The mean square radius and kinetic energy of a donor with a central-cell attraction, for l = 1

One particle moves in the 3D continuum with H = −½∇² + V, where V = −1/r − exp(−r/5)/r. Its lowest state with angular momentum l = 1 is ψ, with energy E₀. Enclose the mean square radius ⟨r²⟩ and the kinetic energy ⟨T⟩, using trial functions that are r exp(−κr) times a polynomial of n terms. Bounds are rounded outwards. Widths are taken from the printed bounds; other table entries, intermediate steps and diagnostics use unrounded values.

The bound τ is rounded up, except where it multiplies another number. The table's energies E and the margin after “within” are rounded up too.

The exponential is at most 1, so V ≥ −2/r, and the second l = 1 level is at least that Coulomb problem's, β = −2/9.

Take the radial trial function φ = g = r exp(−r). Averages over the density g²r² are [rᵏ exp(−μr)] = (4/3)(k + 4)!/(2 + μ)^(k + 5). Hφ = hg, with h = 1/r − 1/2 − exp(−r/5)/r. So E = [h] = 1/2 − 1/2 − 5000/14641 = −5000/14641 ≈ −0.34151, and [h²] = 1/3 − 1/2 + 1/4 − 2000/3993 + 5000/14641 + 125/648 = 1108739/9487368 ≈ 0.116865, which before rounding leaves the variance σ² ≈ 0.00023792. By Temple and Eckart, φ's angle to ψ has tan θ ≤ τ = σ/(β − E) = 0.015425/0.11928 ≈ 0.130.

A small angle alone does not bound an unbounded A. But expanding ⟨ψ|A|φ⟩ about either state shows that their means differ by at most τ(Δ + Δ_ψ), where Δ and Δ_ψ are the standard deviations of A in φ and ψ. For A = r², φ has ⟨A⟩ = 15/2 = 7.5 and ⟨A²⟩ = 105, so Δ = 6.982. The gap limits ψ's spread: Aψ's excited part has the energy ½⟨A′²⟩, so Δ_ψ² ≤ ⟨A′²⟩/(2(β − E)) = 16.77⟨r²⟩. The unknown X = ⟨r²⟩ then obeys X ≤ 8.403 + 0.5295√X, so X ≤ 10.09. From below, A ≥ 0 is enough (Weinhold): ⟨A⟩ ≥ ⟨ψ|A|φ⟩²/7.500 ≥ (7.500 − 0.1293×6.982)²/(7.500(1 + τ²)) ≈ 5.707.

Take A = T. For l = 1, the kinetic energy T obeys T/2 − 2/r ≥ −1, so T ≤ 2(H + 1). The error δ = φ − ψ cos θ has ‖δ‖² ≤ τ²/(1 + τ²) = 0.016446 and, by Temple, ⟨δ|H − E₀|δ⟩ = E − E₀ ≤ σ²/(β − E) = 0.0019946. So ⟨δ|T|δ⟩ ≤ 2(0.00199 + 0.0164×0.6585) < 0.0257. In φ, ⟨A⟩ = 1/2 = 0.5, and since √⟨A⟩ is a norm, cos θ √⟨A⟩ in ψ is within 0.161 of 0.7071. That gives [0.299, 0.765].

Each row takes the round κ with the least τ, in a range set by a numerical estimate of ⟨r⟩, with round coefficients up to n = 2 and Ritz vectors beyond, all evaluated in exact rationals. The times leave out the search:
n | κ | ms | E | σ | τ | ⟨r²⟩ in φ | in ψ | ⟨T⟩ in φ | in ψ
1 | 1 | 0.5 | −0.341506 | 0.0154 | 0.130 | 7.500 | [5.7, 10.1] | 0.5000 | [0.299, 0.765]
2 | 1 | 0.7 | −0.341983 | 0.00937 | 0.0782 | 7.790 | [6.65, 9.34] | 0.4811 | [0.355, 0.630]
3 | 1 | 2 | −0.342224 | 0.000257 | 0.00215 | 8.240 | [8.206, 8.283] | 0.4640 | [0.4603, 0.4677]
4 | no smaller τ found | – | – | – | – | – | – | – | –
6 | 1 | 5 | −0.342224 | 1.57×10⁻⁵ | 0.000131 | 8.2421 | [8.2400, 8.2447] | 0.46400 | [0.46378, 0.46423]
8 | 1 | 7 | −0.342224 | 8.22×10⁻⁷ | 6.86×10⁻⁶ | 8.24208 | [8.24197, 8.24222] | 0.464002 | [0.463990, 0.464014]

The last intervals are 0.0030% and 0.0052% of their middles wide. Finite differences (uncertified) give ⟨r²⟩ = 8.242 and ⟨T⟩ = 0.4640, and the rest of the spectrum from −0.108, so β keeps 51% of the gap. The worked φ's true tan θ is 0.050, against 0.13. For ⟨r²⟩, the true Δ_ψ is 7.87, against the last row's bound of 11.8.